An exciton in a spherical nanocrystal with an ionized acceptor

An electron (1) and a hole (2) have the mass ratio m₂/m₁ = 1.5. In excitonic units, without image forces, H = −0.3∇₁² − 0.2∇₂² + 1/r₁ − 1/r₂ − 1/r₁₂, in the continuum ball r < 0.25, with ψ = 0 at its wall. Enclose E, the lowest L = 0 level.

Bounds are rounded outwards (lower ones, floors and orbital energies down, and upper ones and Ritz values up). Gaps and differences come from the printed numbers.

With T₁ and T₂ the kinetic terms, 0.05T₁ + 0.05T₂ − 1/r₁₂ is hydrogen-like with 1/μ = 0.05, so it's at least −μ/2 ≥ −10.0. The rest, with 0.95T₁ and 0.95T₂, has independent particles. Their orbitals, bounded by local energies and named as in hydrogen, put floors under the first levels. The last column is an estimate from above, from the largest basis below.
level | orbitals | their energies | floor | Ritz value
1 | 1s 1s | 54.5, 19.9 | 64.4 | 71.2
2 | 2p 2p | 99.4, 53.9 | 143.3 | 153.8
3 | 1s 2s | 54.5, 107.4 | 151.9 | 163.7
4 | 2s 1s | 192.3, 19.9 | 202.2 | 216.1
5 | 3d 3d | 157.9, 94.4 | 242.3 | 258.2
Given a floor ρ under level 2, Temple's inequality is E ≥ ⟨H⟩ − variance/(ρ − ⟨H⟩) for ⟨H⟩ < ρ. Lehmann's method optimizes it, and can use any later floor that exceeds the previous level's Ritz value, as at levels 2, 4 and 5.

Let x₁, x₂ and x₁₂ be the distances in units of the radius. Trial functions are (1 − x₁)(1 − x₂) times a polynomial Q in them.
Q = 1 has, in the unit ball, ⟨−½∇₁²⟩ = 5, ⟨−½∇₂²⟩ = 5, ⟨1/x₁⟩ = 5/2, ⟨1/x₂⟩ = 5/2 and ⟨1/x₁₂⟩ = 25/14. In H these count 9.6, 6.4, 4, −4 and −4 times. So ⟨H⟩ ≈ 48.000 + 32.000 + 10.000 − 10.000 − 7.143, and E ≤ 72.9. With variance 877.5, Temple subtracts 877.5/70.44: E ≥ 60.3, which is weaker than level 1's floor.
Q = 4 + x₁ − x₂ − x₁₂ has ⟨−½∇₁²⟩ = 153285/30566, ⟨−½∇₂²⟩ = 157311/30566, ⟨1/x₁⟩ = 37252/15283, ⟨1/x₂⟩ = 41860/15283 and ⟨1/x₁₂⟩ = 29632/15283. So ⟨H⟩ ≈ 48.14 + 32.94 + 9.75 − 10.96 − 7.76, and E ≤ 72.2. With variance 573.5, Temple subtracts 573.5/71.19: E ≥ 64.0, which is weaker than level 1's floor.
Q = 22 + 37x₁ + 10x₂ − 7x₁₂ − 28x₁² − 3x₁x₂ − 17x₂² − 2x₁x₁₂ + 2x₂x₁₂ + 2x₁₂² has ⟨−½∇₁²⟩ ≈ 4.95295, ⟨−½∇₂²⟩ ≈ 5.01410, ⟨1/x₁⟩ ≈ 2.37111, ⟨1/x₂⟩ ≈ 2.62147 and ⟨1/x₁₂⟩ ≈ 1.86878. So ⟨H⟩ ≈ 47.548 + 32.090 + 9.484 − 10.486 − 7.475, and E ≤ 71.2. With variance 11.46, Temple subtracts 11.46/72.14: E ≥ 71.0.

All Q up to a given degree, with gaps relative to ⟨1/r₁₂⟩ ≈ 7.49:
degree | functions | level whose floor is used | Lehmann lower | Ritz upper | relative gap | seconds, given the integrals
0 | 1 | 2 | 60 | 72.9 | 1.7 | 0.005
1 | 4 | 2 | 65.8 | 72.03 | 0.83 | 0.01
2 | 10 | 2 | 71.088 | 71.1615 | 0.0098 | 0.01
3 | 20 | 5 | 71.143 | 71.1548 | 0.0016 | 0.01
4 | 35 | 5 | 71.15289 | 71.153048 | 2.1e-5 | 0.02
5 | 56 | 5 | 71.153006 | 71.1530312 | 3.4e-6 | 0.02
7 | 120 | 5 | 71.1530278 | 71.15302927 | 2.0e-7 | 0.03
9 | 220 | 5 | 71.15302897 | 71.15302922 | 3.3e-8 | 0.07
The first of these printed bounds to beat the floor 64.4 is at degree 1.

At degree 5, keeping only some powers of x₁₂, with the best Ritz value standing for E:
powers | functions | Lehmann | Ritz | E − Lehmann | Ritz − E
0 only | 21 | 70.93 | 71.27 | 0.22 | 0.12
0, 2, 4 | 34 | 71.083 | 71.166 | 0.070 | 0.013
0, 1 | 36 | 71.145 | 71.1560 | 0.0080 | 0.0030

The best function's kinetic energies are 47.54 and 32.10, and the central charge contributes 9.498 and −10.50 (uncertified). As the radius varies:
radius | lower | upper
0.15 | 206.766 | 206.767
0.2 | 113.784 | 113.785
0.25 | 71.153 | 71.154
0.3 | 48.213 | 48.214